Is there a gap in a four-state chain with the moves 02 ↔ 11 ↔ 20, 03 ↔ 21, 12 ↔ 30 and 13 ↔ 22 ↔ 31?

Each site of an infinite chain has the states |0⟩, |1⟩, |2⟩, |3⟩, and H = Σhᵢ, where hᵢ acts on 2 consecutive sites as P₁ + P₂ + P₃ + P₄ + (1/2)P₅, with orthogonal projectors on
P₁: 3|02⟩ − 2|11⟩ + |20⟩
P₂: |03⟩ + |21⟩
P₃: |12⟩ − 2|30⟩
P₄: |13⟩ − 2|22⟩ + 2|31⟩
P₅: the span of |10⟩, |23⟩, |32⟩
Bound Δ, the infimum of the positive spectrum over all finite defects and domain walls between zero-energy states.

All bounds are rounded outwards (lower ones down, upper ones up). The percentage width comes from the printed bounds, as does the percentage after “at least”, which is rounded down.

The moves conserve the count N(1) + 2N(2) + 3N(3). Up to period 3, the repeating patterns on which no term acts are 0 and 3.

Upper bounds. H maps a finite defect in such patterns only to other shapes and positions of it, and any positive level among these is at least Δ (z is the Bloch phase per step, tried at ±1). A search of hundreds of defects for low levels gave these examples:
- …000 2 000… and …000 11 000… form a closed class, which travels in steps of 1. On it 14H = [[10+3z+3z⁻¹,−6−2z⁻¹], [−6−2z,11]]. At z = −1 the lowest level is (15 − √113)/28 ≤ 0.1561.
- …333 1 333… and …333 22 333… form a closed class, which travels in steps of 1. On it 9H = [[5+2z+2z⁻¹,−4−2z⁻¹], [−4−2z,13]]. At z = −1 the lowest level is (7 − 2√10)/9 ≤ 0.07505.
- …000 1 333… reaches more than 1000 shapes. Keeping 3, 10, 40, 200, 1000 of them, always adding the narrowest neighbour (widths up to 2, 3, 5, 6, 7), and minimizing ⟨H²⟩/⟨H⟩, which ignores zero modes, gives Δ ≤ 0.247, 0.0975, 0.0560, 0.0361, 0.0307.

On 3 sites, h₁+h₂ splits the strings on which it acts into connected classes. Those with the lowest nonzero levels are:
003 021 102 111 120 201 300: [[35,35,0,0,0,0,0], [35,80,0,−30,0,15,0], [0,0,80,−30,15,0,0], [0,−30,−30,40,−10,−10,0], [0,0,15,−10,19,0,−28], [0,15,0,−10,0,5,0], [0,0,0,0,−28,0,56]]/70, characteristic polynomial x²(3920x⁵ − 17640x⁴ + 28464x³ − 19570x² + 5131x − 296), eigenvalues 0 (×2), 0.0788, 0.441, 0.979, 1.32, …
012 030 210: [[2,−4,0], [−4,13,5], [0,5,10]]/10, characteristic polynomial 20x³ − 50x² + 27x − 1, eigenvalues 0.0399, 0.719, 1.74
the 9 strings connected to 023: eigenvalues 0, 0.0913, 0.114, 0.466, 0.527, …
033 132 213 222 231 312 330: [[45,0,45,0,0,0,0], [0,55,0,−20,0,20,0], [45,0,55,−20,20,0,0], [0,−20,−20,80,−40,−40,0], [0,0,20,−40,85,0,0], [0,20,0,−40,0,58,−36], [0,0,0,0,0,−36,72]]/90, characteristic polynomial x(3240x⁶ − 16200x⁵ + 31202x⁴ − 29166x³ + 13539x² − 2775x + 164), eigenvalues 0, 0.0950, 0.401, 0.728, 0.929, …
133 223 313 322 331: [[2,−4,4,0,0], [−4,17,−8,0,0], [4,−8,10,−4,4], [0,0,−4,17,−8], [0,0,4,−8,8]]/18, characteristic polynomial x(18x² − 23x + 3)(18x² − 31x + 7), eigenvalues 0, (23 − √313)/36, (31 − √457)/36, (23 + √313)/36, (31 + √457)/36

Lower bounds. Let εₘ be the least nonzero level of m consecutive terms with open ends. Terms more than 1 apart commute, so their products are ≥ 0, and ‖h‖ ≤ 1. Squaring the block and adding its translates, as Knabe did, then gives Δ ≥ (mεₘ − 1)/(m − 1), which no length below makes positive. More flexibly, a semidefinite program makes Σᵢⱼhᵢhⱼ/(m − |i − j|) − γΣhᵢ/m + Y⊗1 − 1⊗Y ≥ 0 on the block, where Y acts on the excited states of m − 1 terms, within each class of strings that they connect. Over all translates Y cancels and only distant products are missing, so H² ≥ γH and Δ ≥ γ.
m | largest matrix | εₘ ≥ | in the class of | unknowns in Y | γ | seconds
2 | 9 | 0.0399 | 012 | 7 | fails (≈ −0.66) | 0.04
3 | 32 | 0.00791 | 0033 | 147 | fails (≈ −0.18) | 0.2
4 | 95 | 0.000440 | 00013 | 2216 | 0.0120 | 5

What mattered at m = 4. Each version of that inequality is limited by a worst block state (uncertified), whose products at distance 0, 1, … add up to about the best γ, in units of its energy. With Y = 0 it has 8, 34, 41, 17% of its energy on successive terms, whereas Y forces equal shares.
version | % of its energy in the leading parts of h | products by distance | γ
Y = 0 | P₁: 34, P₄: 32, P₂: 22, P₅: 8, the rest: 4 | 0.961, −1.328, 0.098, 0.005 | none
no products beyond distance 1 | P₁: 30, P₅: 27, P₄: 20, P₂: 16, the rest: 7 | 0.865, −1.093 | none
full | P₅: 30, P₁: 27, P₂: 21, P₄: 13, the rest: 9 | 0.8497, −0.9424, 0.0939, 0.0107 | 0.0120

So 0.0120 ≤ Δ ≤ 0.0307, a width of 61% of the upper bound. The level ε₄ ≤ 0.000441, with 10, 37, 38, 15% of its energy on successive terms, lies at least 96% below Δ: the ends put it inside the bulk gap.